Certified bond orders and charges of a seven-site cluster with 11 bonds in the attractive Hubbard model

The seven sites have one orbital each, and the 11 bonds are 1–2–3–4–5, 1–4, 2–6, 2–7, 3–5, 3–6, 4–6 and 4–7. The Hamiltonian is H = −t Σ hᵢⱼ + U Σ nᵢ↑nᵢ↓, where hᵢⱼ = Σσ (c†ᵢσ cⱼσ + h.c.) hops along a bond. Here t = −1 and U = −4, so energies are in units of |t|.

Consider the lowest state of this finite lattice model with six electrons and total spin S = Sᶻ = 0, or the equal mixture if there are several. We bound its expectation values of 12 local operators X, such as h₄₆, n₄, n₁↑n₁↓ and S₃·S₆. A bond's order is ⟨hᵢⱼ⟩/2.

Bounds are rounded outwards (lower ones down, upper ones up, after a tiny safety margin that can shift even round values). Ratios and percentages come from the printed numbers.

The one-electron levels are −2.653, −1.508, −0.467, 0, 0.368, 0.853 and 3.407, so six free electrons close a shell below a gap of 0.467. Site by site, the frontier orbitals are (0.03, 0.46, 0.27, −0.47, 0.44, −0.55, 0.03) at −0.467 and (0.71, 0, 0, 0, 0, 0, −0.71) at 0. A Lanczos vector of spin 0 over 1225 determinants shows that the lowest singlet has ⟨H⟩ ≤ −16.9406, against −16.3047 for the best determinant found, a correlation energy of 0.6359. So that singlet's ⟨X⟩ lies between the least and greatest values over all moments that obey its ceiling on ⟨H⟩, make ⟨A†B⟩ a positive semidefinite matrix, and have ⟨A†Z⟩ = 0 for Z = Σnᵢ − 6 and the total Sᶻ and S⁺. They are also invariant under spin rotations and the symmetry (1↔7). A and B run over 1, cᵢσ, nᵢ, nᵢ↑nᵢ↓, cᵢ↑cᵢ↓ and the spins Sᵢ and the families below, together with adjoints, spin-rotated images and i ↔ j.

level | added | moments | ⟨H⟩ ≥ | room under the ceiling | room/correlation energy | seconds for all X
1 | nᵢ↓cᵢ↑ on the 7 sites | 170 | −17.6154 | 0.6748 | 106% | 1.2
2 | c†ⱼ↓cᵢ↑cᵢ↓ on the 11 bonds; nᵢcⱼ↑ on the 11 bonds | 813 | −17.0849 | 0.1443 | 23% | 13
3 | c†c and cc on all 21 pairs (the D, Q and G conditions); c†ₖ↓cᵢ↑cᵢ↓ on the 10 pairs i, k two bonds apart; nᵢcₖ↑ on the 10 pairs i, k two bonds apart | 1555 | −16.9928 | 0.0522 | 8.2% | 90
4 | stationarity conditions, ⟨[H, A†B]⟩ = 0, true of any eigenstate, for A and B of the form cᵢ↑ or nᵢ↓cᵢ↑ | 1570 | −16.9908 | 0.0502 | 7.9% | 96

Each end of each interval on ⟨X⟩ has its own verified certificate.

X | free electrons | level 1 | level 2 | level 3 | level 4 | symmetry-averaged trial state
h₁₂ | −0.738 | [−1.25, 0.05] | [−0.94, −0.28] | [−0.811, −0.399] | [−0.709, −0.494] | −0.603
h₁₄ | −0.883 | [−1.23, 0.05] | [−0.95, −0.32] | [−0.824, −0.435] | [−0.719, −0.538] | −0.623
h₂₃ | −0.512 | [−1.52, 0.43] | [−1.06, −0.10] | [−0.861, −0.275] | [−0.720, −0.418] | −0.558
h₃₆ | −1.432 | [−1.73, 0.22] | [−1.46, −0.54] | [−1.309, −0.747] | [−1.193, −0.869] | −1.065
h₄₆ | 0.113 | [−1.45, 0.60] | [−0.82, 0.15] | [−0.594, −0.018] | [−0.456, −0.149] | −0.292
h₄₆ − h₃₆ | 1.545 | [−1.20, 1.87] | [−0.05, 1.37] | [0.300, 1.141] | [0.478, 0.959] | 0.773
n₁ | 0.308 | [0.02, 1.33] | [0.08, 0.71] | [0.125, 0.443] | [0.152, 0.423] | 0.216
n₄ | 1.084 | [0.19, 1.86] | [0.66, 1.66] | [0.940, 1.557] | [1.043, 1.485] | 1.311
n₁↑n₁↓ | 0.024 | [−0.01, 0.62] | [0.00, 0.30] | [0.012, 0.161] | [0.018, 0.153] | 0.050
n₄↑n₄↓ | 0.294 | [0.00, 0.89] | [0.20, 0.74] | [0.338, 0.670] | [0.392, 0.621] | 0.528
S₃·S₆ | −0.192 | [−0.35, 0.35] | [−0.26, 0.26] | [−0.118, −0.027] | [−0.093, −0.049] | −0.073
S₄·S₆ | −0.001 | [−0.34, 0.34] | [−0.25, 0.25] | [−0.049, 0.022] | [−0.039, 0.016] | −0.010

Level 3 proves that ⟨h₄₆⟩ > ⟨h₃₆⟩ and that the interaction raises ⟨S₃·S₆⟩. No level proves that the interaction raises ⟨n₁↑n₁↓⟩, as in the trial state. Subtracting level 4's intervals of h₄₆ and h₃₆ would give [0.413, 1.044], 1.31 times as wide as bounding the difference itself. Stationarity narrows the intervals by 9% for n₁↑n₁↓ up to 53% for h₁₄.

A worse trial state raises the ceiling. At level 3 the interval for h₃₆ then grows like this:

ceiling raised by | room | interval | width/√room
0 | 0.0522 | [−1.309, −0.747] | 2.5
0.05 | 0.1022 | [−1.403, −0.620] | 2.4
0.2 | 0.2522 | [−1.573, −0.352] | 2.4
0.8 | 0.8522 | [−1.854, 0.306] | 2.3

From the first row to the third, the width goes as the room to the power 0.49, near the ½ expected if the least energy at fixed ⟨X⟩ is quadratic in ⟨X⟩.